The Hartree–Fock weight in fluoramine, from energy moments

Fluoramine, NH₂F, has the mirror plane yz, with z pointing from N to F and the NH₂ bisector tilted by ω from −z towards +y. It has N–H = 1.03 Å, N–F = 1.42 Å, ∠HNH = 104° and ω = 70°. Ĥ is the Coulomb Hamiltonian of 14 electrons (4 more are frozen) in 10 orbitals: 3a′² 4a′² 1a″² 5a′² 6a′² 2a″² 7a′² of Hartree–Fock (RHF) in cc-pVDZ, and the 3 virtual combinations closest to the STO-3G space. Its rounded integrals define a finite-basis problem, not the continuum one. Energies are in mEh, with totals counted from E(RHF) = −154.971 Eh. The Fock levels are 3a′ −1593 (84% on F), 4a′ −1127 (57% on N), 1a″ −731 (40% on N), 5a′ −692 (66% on F), 6a′ −649 (74% on F), 2a″ −576 (63% on F), 7a′ −462 (75% on N), 8a′ 375 (63% on N), 9a′ 544 (60% on H) and 3a″ 562 (58% on H). Percentages are uncertified weights of orbitals on sets of like atoms and, below, of vectors in excitations i → a of the RHF determinant (only the largest are listed).

ψ is the lowest of 2528 ¹A′ states (in Cs), with energy E₀. Bound w = |⟨Φ|ψ⟩|², for the RHF determinant Φ, from its Lanczos coefficients a_k (diagonal) and b_k, which encode its energy moments, and a sharp floor under the second level. Bounds are rounded outwards. Widths are taken from the printed bounds; other table entries, intermediate steps and diagnostics use unrounded values.

As exceptions, (V/D)², the share of the variance and the share of the slack come from the printed numbers.

The second ¹A′ level (85% 7a′ → 8a′), rounded down, is β = 247. A verified Cholesky factorization of Ĥ − β plus a rank-one term proves that only ψ lies below it (this step needs the whole matrix, and is not timed below). So w is Φ's whole weight below 247. These are the heaviest excitations in ψ, each with the norm V and mean energy D of its part of ĤΦ, and the first-order weight (V/D)² (all uncertified):
excitation | coupling V | energy D | (V/D)² | weight in ψ
6a′² → 8a′² | 117 | 1277 | 0.0084 | 0.0070
5a′ 6a′ → 8a′² | 103 | 1259 | 0.0067 | 0.0060
1a″ 2a″ → 3a″² | 91 | 2130 | 0.0018 | 0.0028
5a′² → 8a′² | 85 | 1283 | 0.0044 | 0.0028
4a′ 1a″ → 9a′ 3a″ | 98 | 2386 | 0.0017 | 0.0019

Their V² make up 31% of the variance, b₁² = 397.74². With a₁ = 0, Cantelli's inequality gives w ≥ 247²/(247² + 397.74²) ≈ 0.278. Next, a₂ = 1984.32, so the Ritz values are 992.16 ∓ √(992.16² + 397.74²) = −76.75 and 2061.07. As E₀ is below the first, averaging (Ĥ − 2061.07)² in Φ gives w ≤ (397.74² + 2061.07²)/2137.82² ≈ 0.965 (Gauss). For the other side, the pivots of the Lanczos matrix minus β start from d₁ = −247, with d₂ = 1984.32 − 247 + 397.74²/247 = 2377.8. Closing the chain with a* = β + b₂²/d₂ = 247 + 783.77²/2377.8 = 505.3 makes β an eigenvalue, with the levels −136.1, 247 and 2378.7 (Gauss–Radau) and the lowest eigenvector (1, −0.3421, 0.4180). No spectrum with these moments has less weight below β (Chebyshev–Markov–Stieltjes), so w ≥ 1/(1 + 0.3421² + 0.4180²) ≈ 0.774.

Repeating this for 10 steps (67 ms to find a_k and b_k), the lowest levels also enclose E₀ (Lehmann, Ritz). The last column uses the uncertified w = 0.94712:
k | a_k | b_k | d_k | a* | E₀ ≥ | E₀ ≤ | w ≥ | w ≤ | width/(1 − w)
1 | 0 | 398 | −247 | −393 | −640.5 | 0 | 0.278 | 1 | 14
2 | 1984 | 784 | 2378 | 505 | −136.1 | −76.7 | 0.774 | 0.965 | 3.6
3 | 2858 | 1272 | 2353 | 935 | −96.7 | −85.0 | 0.903 | 0.954 | 0.96
4 | 3400 | 1522 | 2466 | 1186 | −89.7 | −86.7 | 0.934 | 0.950 | 0.30
5 | 3870 | 1988 | 2684 | 1719 | −88.19 | −87.19 | 0.9425 | 0.9485 | 0.11
6 | 4425 | 2369 | 2706 | 2320 | −87.79 | −87.36 | 0.9449 | 0.9478 | 0.055
7 | 5815 | 3090 | 3495 | 2979 | −87.64 | −87.43 | 0.9459 | 0.9475 | 0.030
8 | 7310 | 3592 | 4331 | 3226 | −87.566 | −87.467 | 0.94649 | 0.94730 | 0.015
9 | 8553 | 4031 | 5327 | 3297 | −87.527 | −87.479 | 0.94681 | 0.94722 | 0.0078
10 | 7983 | 3308 | 4686 | 2582 | −87.506 | −87.486 | 0.94699 | 0.94718 | 0.0036

At k = 3, 87% of the slack is in the lower bound, whose spectrum puts 0.059 at 247. The true second level has 8.2×10⁻⁵, and the heaviest excited levels have 0.0027 at 646 (47% 2a″ → 3a″), 0.0087 at 1278 (17% 6a′² → 8a′²) and 0.0014 at 1709 (8.5% 5a′ 2a″ → 9a′ 3a″), uncertified. Lowering β to 80 or −21 would leave w ≥ 0.800 or 0.435. Knowing E₀ = −87.49 would give Eckart's w ≥ 247/334.49 ≈ 0.738, and Gordon's w ≤ 1/(1 + (87.49/397.74)²) ≈ 0.954, and then [0.923, 0.949] at k = 2, [0.9422, 0.9478] at k = 3 and [0.9458, 0.9474] at k = 4.

Varying N–F, with new orbitals each time:
N–F | b₁ | a₂ | b₂ | β | w ≥ (Cantelli) | w at k = 2 | w later | heaviest excitation
1.20 Å | 400 | 2355 | 892 | 440 | 0.547 | [0.884, 0.974] | [0.9604, 0.9626] at k = 5 | 0.27% 2a″² → 3a″²
1.42 Å | 398 | 1984 | 784 | 247 | 0.278 | [0.774, 0.965] | [0.9449, 0.9478] at k = 6 | 0.70% 6a′² → 8a′²
1.70 Å | 392 | 1749 | 828 | 83 | 0.042 | [0.434, 0.957] | [0.9044, 0.9080] at k = 9 | 1.9% 6a′² → 8a′²
1.90 Å | 388 | 1673 | 863 | 7 | 0.0003 | [0.162, 0.954] | [0.8592, 0.8634] at k = 11 | 6.2% 7a′² → 8a′²
2.30 Å | 381 | 1615 | 901 | −88 | none | [0, 0.953] | [0.7313, 0.7359] at k = 17 | 15% 7a′² → 8a′²

So w falls at each step from 1.20 Å to 2.30 Å.